A ladder of bounds on the lowest ¹Σ⁺, ³Σ⁺ and ³Π levels of CH₂⁶⁺ (line with spacings R and 3R/2, R = 1 bohr)

Two electrons move in the continuum around fixed nuclei: C, H(1) and H(2) lie on a line in that order, with spacings R and 3R/2, where R = 1. In atomic units Ĥ = h₁ + h₂ + 1/r₁₂, with h = −∇²/2 − 6/r_C − 1/r_H(1) − 1/r_H(2). Energies omit the nuclear repulsion, 6/1 + 1/1.5 + 6/2.5 ≈ 9.067. The point group is C∞v, of whose rotations about the z axis only multiples of 45° are used to sort the states. In each of the sectors ¹Σ⁺ (totally symmetric), ³Σ⁺ and ³Π (transforming like x), the levels are E₀ ≤ E₁ ≤ …, with each multiplet counted once. Enclose E₀.

Bounds are rounded outwards (lower ones and ρ down, upper ones up). Percentage gaps come from the printed numbers.

The simplest bound unites the centres. With the hydrogen-like g_A = −∇²/2 − 8/r_A, h = (3/4)g_C + (1/8)g_H(1) + (1/8)g_H(2), so dropping the repulsion and filling each g's shells gives at least −64 for singlets (1s²) and −40 for triplets (1s 2s). The states of h below −1.55 are counted by the eigenvalues above 1 of its Birman–Schwinger kernel. Expanding that in 1950 Sturmians, with a bound on the rest, shows that eigenvalue number 31 is at most 0.981, so there are only 30: 10×σ + 6×π + 3×δ + φ. Gaussian orbitals |i⟩ approximate those, and 6×σ + 3×π + δ more allow for correlation. Bounds on their residuals prove h ≥ Σ eᵢ|i⟩⟨i| − 1.55(1 − P), where P projects on all 44. These are the main ones used below, with their radius about the centre of charge, their mean inverse distance from each kind of centre (which shows where they sit) and their e:

orbital | √⟨r²⟩ | ⟨1/r_C⟩ | ⟨1/r_H(1)⟩ | ⟨1/r_H(2)⟩ | e
1σ | 0.521 | 6.00 | 1.00 | 0.40 | −19.413
2σ | 0.768 | 1.47 | 1.76 | 0.54 | −6.577
1π | 0.955 | 1.54 | 0.90 | 0.40 | −5.767
3σ | 1.24 | 1.54 | 0.66 | 0.34 | −5.486
4σ | 1.6 | 0.80 | 1.04 | 0.99 | −3.816
2π | 1.6 | 0.76 | 0.82 | 0.52 | −3.232
5σ | 1.8 | 0.72 | 0.86 | 0.47 | −3.132
3π | 2.1 | 0.72 | 0.53 | 0.31 | −2.802
4π | 2.5 | 0.49 | 0.52 | 0.57 | −2.070

¹Σ⁺ has 16·17/2 (σ⊗σ) + 9·10/2 (π⊗π) + 4·5/2 (δ⊗δ) + 1·2/2 (φ⊗φ) = 192 configurations. ³Σ⁺ has 16·15/2 (σ⊗σ) + 9·8/2 (π⊗π) + 4·3/2 (δ⊗δ) = 162 configurations. ³Π has 16·9 (σ⊗π) + 9·4 (π⊗δ) + 4·1 (δ⊗φ) = 184 configurations. Without repulsion a configuration has its bare energy, the sum of its e. A state with an electron outside P is only known to lie above −19.413 − 1.55 = −20.963, a ceiling on every bound from these orbitals. Bazley's projection restores part of the repulsion: by Cauchy–Schwarz, 1/r₁₂ is at least the operator that is (Q r₁₂ Q)⁻¹ on a set Q of configurations and 0 elsewhere, so that replacement lowers every level.

Alone in Q, a configuration is lifted by 1/⟨r₁₂⟩, which is less than its true ⟨1/r₁₂⟩, while the others stay at their bare energies. The lowest few are:

sector | configuration | bare | ⟨r₁₂⟩ | bare + 1/⟨r₁₂⟩ | ⟨1/r₁₂⟩
¹Σ⁺ | (1σ)² | −19.413 − 19.413 = −38.826 | 0.3646 | −36.08 | 3.75
¹Σ⁺ | 1σ 2σ | −19.413 − 6.577 = −25.990 | 0.9162 | −24.90 | 1.47
¹Σ⁺ | 1σ 3σ | −19.413 − 5.486 = −24.899 | 0.9376 | −23.83 | 1.49
¹Σ⁺ | 1σ 4σ | −19.413 − 3.816 = −23.229 | 1.768 | −22.66 | 0.796
³Σ⁺ | 1σ 2σ | −19.413 − 6.577 = −25.990 | 0.9498 | −24.94 | 1.25
³Σ⁺ | 1σ 3σ | −19.413 − 5.486 = −24.899 | 0.9644 | −23.86 | 1.24
³Σ⁺ | 1σ 4σ | −19.413 − 3.816 = −23.229 | 1.777 | −22.67 | 0.729
³Σ⁺ | 1σ 5σ | −19.413 − 3.132 = −22.545 | 1.750 | −21.97 | 0.698
³Π | 1σ 1π | −19.413 − 5.767 = −25.180 | 0.8744 | −24.04 | 1.38
³Π | 1σ 2π | −19.413 − 3.232 = −22.645 | 1.637 | −22.03 | 0.742
³Π | 1σ 3π | −19.413 − 2.802 = −22.215 | 1.859 | −21.68 | 0.685
³Π | 1σ 4π | −19.413 − 2.070 = −21.483 | 2.562 | −21.09 | 0.483

With Q made of all configurations of the lowest orbitals (25 s in all), each sector's first two levels are bounded as follows:

orbitals | size of Q in ¹Σ⁺ | E₀ ≥ | E₁ ≥ | size of Q in ³Σ⁺ | E₀ ≥ | E₁ ≥ | size of Q in ³Π | E₀ ≥ | E₁ ≥
1 | 1 | −36.084 | −25.990 | 0 | −25.990 | −24.899 | 0 | −25.180 | −22.645
2 | 3 | −36.050 | −24.899 | 1 | −24.938 | −24.899 | 0 | −25.180 | −22.645
4 | 4 | −36.043 | −24.899 | 1 | −24.938 | −24.899 | 2 | −24.035 | −22.645
5 | 7 | −35.994 | −24.873 | 3 | −24.933 | −23.851 | 3 | −24.029 | −22.645
8 | 13 | −35.985 | −24.837 | 7 | −24.904 | −23.849 | 8 | −24.015 | −22.215
13 | 22 | −35.979 | −24.829 | 13 | −24.898 | −23.845 | 18 | −23.986 | −22.018
18 | 47 | −35.959 | −24.804 | 34 | −24.880 | −23.812 | 36 | −23.982 | −22.004
30 | 83 | −35.952 | −24.802 | 63 | −24.878 | −23.801 | 81 | −23.971 | −21.992
37 | 134 | −35.856 | −24.742 | 109 | −24.839 | −23.753 | 131 | −23.924 | −21.964
44 | 192 | −35.468 | −24.669 | 162 | −24.805 | −23.717 | 184 | −23.879 | −21.956

For a normalized ψ of K symmetrized correlated Gaussians, λ = ⟨Ĥ⟩ is an upper bound and r = (Ĥ − λ)ψ is the residual. If λ < ρ ≤ E₁, then (Ĥ − E₀)(Ĥ − ρ) ≥ 0, which gives Temple's E₀ ≥ λ − ‖r‖²/(ρ − λ). Even with half its kinetic energy, h is certified to stay above −40. So with T the electrons' kinetic energy and any s > 0, Ĥ + c ≥ (T + s)/2 for c = 80 + s/2. Dividing the product by Ĥ + c discounts the residual's short wavelengths, and gives the weighted bound E₀ ≥ λ − μ(ρ + c)/(ρ − λ) for a certified μ ≥ 2⟨r|(T + s)⁻¹|r⟩. Both norms are rounded up far enough to cover the rounding of λ.

¹Σ⁺ has ρ = −24.669, s = 20 and c = 90:

K | λ | ‖r‖² | μ | Temple's bound | weighted bound | seconds
2 | −34.454 | 632 | 1.63 | −99.1 | −45.337 | 0.07
4 | −35.026 | 434 | 0.432 | −77.0 | −37.752 | 0.1
8 | −35.195 | 146 | 0.0437 | −49.1 | −35.467 | 0.3
16 | −35.2111 | 89.4 | 0.00496 | −43.70 | −35.2419 | 0.6
32 | −35.21285 | 25.0 | 0.000352 | −37.59 | −35.21504 | 1.4
64 | −35.213000 | 9.34 | 1.84×10⁻⁵ | −36.099 | −35.213115 | 3.5
128 | −35.2130060 | 6.03 | 2.13×10⁻⁶ | −35.785 | −35.2130192 | 11

In the last row ρ − λ = 10.5440060, so the weighted bound subtracts 2.13×10⁻⁶·65.331/10.5440060 ≤ 0.0000132.

³Σ⁺ has ρ = −23.717, s = 20 and c = 90:

K | λ | ‖r‖² | μ | Temple's bound | weighted bound | seconds
4 | −24.507 | 185 | 0.183 | −258.7 | −39.862 | 0.1
8 | −24.688 | 202 | 0.164 | −232.8 | −35.884 | 0.3
16 | −24.765 | 87.3 | 0.0325 | −108.1 | −26.821 | 0.7
32 | −24.782 | 48.9 | 0.00585 | −70.7 | −25.147 | 1.8
64 | −24.7850 | 15.1 | 0.000533 | −39.0 | −24.8181 | 4.2
128 | −24.78528 | 7.09 | 5.99×10⁻⁵ | −31.43 | −24.78900 | 12
256 | −24.785298 | 5.63 | 1.24×10⁻⁵ | −30.06 | −24.786068 | 41

In the last row ρ − λ = 1.068298, so the weighted bound subtracts 1.24×10⁻⁵·66.283/1.068298 ≤ 0.000770.

³Π has ρ = −21.956, s = 20 and c = 90 (its Gaussians also reach ³Φ, which Bazley's bound puts above −20.963):

K | λ | ‖r‖² | μ | Temple's bound | weighted bound | seconds
2 | −23.095 | 365 | 1.25 | −343.6 | −97.771 | 0.1
4 | −23.662 | 264 | 0.349 | −178.5 | −37.582 | 0.3
8 | −23.826 | 145 | 0.0575 | −101.4 | −25.919 | 0.5
16 | −23.852 | 61.9 | 0.00760 | −56.5 | −24.125 | 1.4
32 | −23.8558 | 27.8 | 0.00104 | −38.5 | −23.8931 | 3.3
64 | −23.85617 | 11.9 | 0.000194 | −30.12 | −23.86312 | 7.3
128 | −23.85624 | 5.68 | 4.83×10⁻⁵ | −26.85 | −23.85797 | 19

In the last row ρ − λ = 1.90024, so the weighted bound subtracts 4.83×10⁻⁵·68.044/1.90024 ≤ 0.00173.

Here are the lower bounds together. In brackets is each one's gap to the best upper bound, relative to the ionization energy (the ion's ground energy, from a separate trial function, less this level's upper bound: −19.403 + 35.213 = 15.810 for ¹Σ⁺, −19.403 + 24.785 = 5.382 for ³Σ⁺, −19.403 + 23.856 = 4.453 for ³Π).

method | ¹Σ⁺ | ³Σ⁺ | ³Π
united centres | −64 (182%) | −40 (283%) | −40 (363%)
bare | −38.826 (23%) | −25.990 (22%) | −25.180 (30%)
Bazley, one configuration | −36.084 (5.5%) | −24.938 (2.8%) | −24.037 (4.1%)
Bazley, 44 orbitals | −35.468 (1.6%) | −24.805 (0.37%) | −23.879 (0.51%)
Temple | −35.785 (3.6%) | −30.06 (98%) | −26.85 (67%)
weighted | −35.2130192 (0.000083%) | −24.786068 (0.014%) | −23.85797 (0.039%)
E₀ ∈ | [−35.2130192, −35.2130060] | [−24.786068, −24.785298] | [−23.85797, −23.85624]

³Σ⁺ − ¹Σ⁺ is in [10.4269380, 10.4277212], and the first row whose bound on ³Σ⁺ proves that order is "bare". ³Π − ¹Σ⁺ is in [11.3550360, 11.3567792], and the first row whose bound on ³Π proves that order is "bare". Adding at least 9.066 for the centres puts ¹Σ⁺ above −26.148, at least 6.199 above separated ground-state C⁴⁺ + H⁺ + H⁺ (at most −(6 − 5/16)² ≤ −32.347, by a screened 1s² trial function). Adding at least 9.066 for the centres puts ³Σ⁺ above −15.721, at least 2.779 above separated ground-state C⁵⁺ + H + H⁺ (−18 − 1/2 = −18.5). The lowest triplet is ³Σ⁺, as the same methods give ³Π ≥ −23.85797, ³Δ ≥ −21.696 and at least −20.963 in every other sector. The last trial functions have these means, which are not bounds (Σ runs over the electrons, and equivalent centres are averaged):

state | kinetic energy | r₁₂ | 1/r₁₂ | Σ1/r_C | Σ1/r_H(1) | Σ1/r_H(2)
¹Σ⁺ | 32.386 | 0.396 | 3.437 | 11.370 | 2.012 | 0.802
³Σ⁺ | 21.609 | 1.05 | 1.132 | 7.300 | 2.764 | 0.964
³Π | 21.505 | 0.979 | 1.240 | 7.320 | 1.877 | 0.805